Building a superpotential for the Morse potential, one function at a time

In the continuum in three dimensions, H = −∇² + V(r) (ħ = 1, mass ½), with V(r) = 20(2e^(−2r) − 2e^(−r)). Bound the lowest level E with ℓ = 0 and with ℓ = 1 by factorizing H. Errors are relative to the binding energy.

Bounds are rounded outwards (lower ones down, upper ones up). Errors come from the printed numbers, unless stated otherwise.

For ℓ = 0 and any φ(r), let A = d/dr − 1/r + φ. On reduced radial functions H = A†A + L, where L = V + φ′ + 2φ/r − φ², so E ≥ inf L (Barta), as A†A ≥ 0. If the solution of Au = 0 has a finite norm and energy, it gives the upper bound ⟨L⟩. Maximizing inf L is a convex problem. Of 27 candidate terms, each step adds the one that does best and can be rounded and proved in interval arithmetic, with near ties going to the shorter formula. A few of the others, picked by rank, are compared with it, using unrounded and uncertified optima. The tables give each step's bounds, L at a few radii, and the time to round and prove the lower bound. Errors are measured from the middle of the node count's interval.

1. Alone, r e^(−0.04r²) leaves an error of 7.4%. Using r e^(−0.2r) instead would make it 1.2 times as large, and using r/√(4 + r²) instead would make it 1.3 times as large. With φ = 1.29r e^(−0.04r²), L = 3.87e^(−0.04r²) − 0.1032r²e^(−0.04r²) − 1.6641r²e^(−0.08r²) − 40e^(−r) + 40e^(−2r) ≥ −7.25, tightest at r ≈ 0.90 and 3.4.
2. Adding r e^(−4r²) removes 50% of the error. That gain would be 49% as large with r/(0.04 + r²), under 1% with 1/√r and under 1% with a constant. With φ = 1.26r e^(−0.04r²) − 1.9r e^(−4r²), L = 3.78e^(−0.04r²) − 0.1008r²e^(−0.04r²) − 1.5876r²e^(−0.08r²) − 40e^(−r) + 40e^(−2r) − 5.7e^(−4r²) + 15.2r²e^(−4r²) + 4.788r²e^(−4.04r²) − 3.61r²e^(−8r²) ≥ −7, tightest at r ≈ 1.1.
3. Adding r e^(−2r) removes 20% of the error. That gain would be 82% as large with r/(0.25 + r²), under 1% with 1/√r and under 1% with a constant. With φ = 1.26r e^(−0.04r²) − 1.3r e^(−4r²) − 0.65r e^(−2r), φ′ = 0.0504(25 − 2r²)e^(−0.04r²) + 1.3(8r² − 1)e^(−4r²) + 0.65(2r − 1)e^(−2r) and L ≥ −6.95, tightest at r ≈ 0.38 and 0.97.
4. Adding r e^(−0.5r) removes 90% of the error. That gain would be 99.7% as large with r/(4 + r²). With φ = 0.7r e^(−0.04r²) − 0.3r e^(−4r²) − 3.24r e^(−2r) + 1.539r e^(−0.5r), φ′ = (0.7 − 0.056r²)e^(−0.04r²) + 0.3(8r² − 1)e^(−4r²) + 3.24(2r − 1)e^(−2r) + 0.7695(2 − r)e^(−0.5r) and L ≥ −6.768, tightest at r ≈ 0.52, 1.1 and 1.8.
5. Adding r/√(0.04 + r²) removes 74% of the error. That gain would be 90% as large with r e^(−5r). With φ = 0.75r e^(−0.04r²) − 0.16r e^(−4r²) − 2.5r e^(−2r) + 1.8596r e^(−0.5r) − 0.3604r/√(0.04 + r²), φ′ = 0.03(25 − 2r²)e^(−0.04r²) + 0.16(8r² − 1)e^(−4r²) + (5r − 2.5)e^(−2r) + 0.9298(2 − r)e^(−0.5r) − 1.802/(1 + 25r²)^(3/2) and L ≥ −6.7535, tightest at r ≈ 0.48, 0.97 and 1.7.

A validated node count gives −6.74831 < E < −6.74830.
step | lower | error | upper | error | L(0.2) | L(0.62) | L(1) | L(1.5) | L(2) | time
1 | −7.25 | 7.4% | u ∉ L² | – | −2.14 | −6.79 | −7.22 | −6.74 | −6.57 | 10 ms
2 | −7 | 3.7% | u ∉ L² | – | −6.51 | −6.49 | −6.98 | −6.67 | −6.41 | 40 ms
3 | −6.95 | 3.0% | u ∉ L² | – | −6.27 | −6.80 | −6.94 | −6.50 | −6.30 | 50 ms
4 | −6.768 | 0.29% | u ∉ L² | – | −6.140 | −6.761 | −6.766 | −6.762 | −6.760 | 0.1 s
5 | −6.7535 | 0.077% | u ∉ L² | – | −6.7379 | −6.7506 | −6.7533 | −6.7511 | −6.7378 | 0.2 s

Refitting without one term multiplies the final unrounded error by 13 (r e^(−0.04r²)), 3.6 (r e^(−4r²)), 24 (r e^(−2r)), 20 (r e^(−0.5r)) and 3.7 (r/√(0.04 + r²)). At step 5 the dual optimum (uncertified), the lowest-energy distribution that these terms can't rule out, puts probabilities 0.012, 0.179, 0.541 and 0.268 at r ≈ 0.152, 0.490, 0.959 and 1.71. Its ⟨r⟩ ≈ 1.07 and ⟨V⟩ ≈ −8.46 compare with the true 1.06 and −8.47.

For ℓ = 1, L = V + φ′ + 4φ/r − φ².

1. Alone, r e^(−0.04r²) leaves an error of 11%. Using r/(4 + r²) instead would make it 1.2 times as large, and using r e^(−0.2r) instead would make it 1.2 times as large. With φ = 1.21r e^(−0.04r²), L = 6.05e^(−0.04r²) − 0.0968r²e^(−0.04r²) − 1.4641r²e^(−0.08r²) − 40e^(−r) + 40e^(−2r) ≥ −4.99, tightest at r ≈ 0.88 and 3.7.
2. Adding r e^(−0.25r²) removes 70% of the error. That gain would be 90% as large with r/(4 + r²). With φ = 1.13r e^(−0.04r²) + 0.35r e^(−0.25r²), L = 5.65e^(−0.04r²) − 0.0904r²e^(−0.04r²) − 1.2769r²e^(−0.08r²) − 40e^(−r) + 1.75e^(−0.25r²) − 0.175r²e^(−0.25r²) + 40e^(−2r) − 0.791r²e^(−0.29r²) − 0.1225r²e^(−0.5r²) ≥ −4.64, tightest at r ≈ 1.2 and 3.0.
3. Adding r/(0.25 + r²) removes 88% of the error. That gain would be 89% as large with r e^(−2r). With φ = 1.08r e^(−0.04r²) + 0.63r e^(−0.25r²) − 0.357r/(0.25 + r²), φ′ = 0.0432(25 − 2r²)e^(−0.04r²) + 0.315(2 − r²)e^(−0.25r²) + 1.428(1 + 2r)(2r − 1)/(1 + 4r²)² and L ≥ −4.509, tightest at r ≈ 0.85 and 1.8.

A validated node count gives −4.4912 < E < −4.4911.
step | lower | error | upper | error | L(0.4) | L(0.92) | L(1.4) | L(1.9) | L(3) | time
1 | −4.99 | 11% | u ∉ L² | – | −3.07 | −4.98 | −4.47 | −4.11 | −4.69 | 20 ms
2 | −4.64 | 3.3% | u ∉ L² | – | −1.93 | −4.51 | −4.62 | −4.55 | −4.63 | 40 ms
3 | −4.509 | 0.40% | u ∉ L² | – | −4.288 | −4.507 | −4.496 | −4.508 | −4.246 | 70 ms

At step 3 the dual optimum (uncertified), the lowest-energy distribution that these terms can't rule out, puts probabilities 0.454 and 0.546 at r ≈ 0.893 and 1.83. Its ⟨r⟩ ≈ 1.40 and ⟨V⟩ ≈ −7.33 compare with the true 1.41 and −7.33.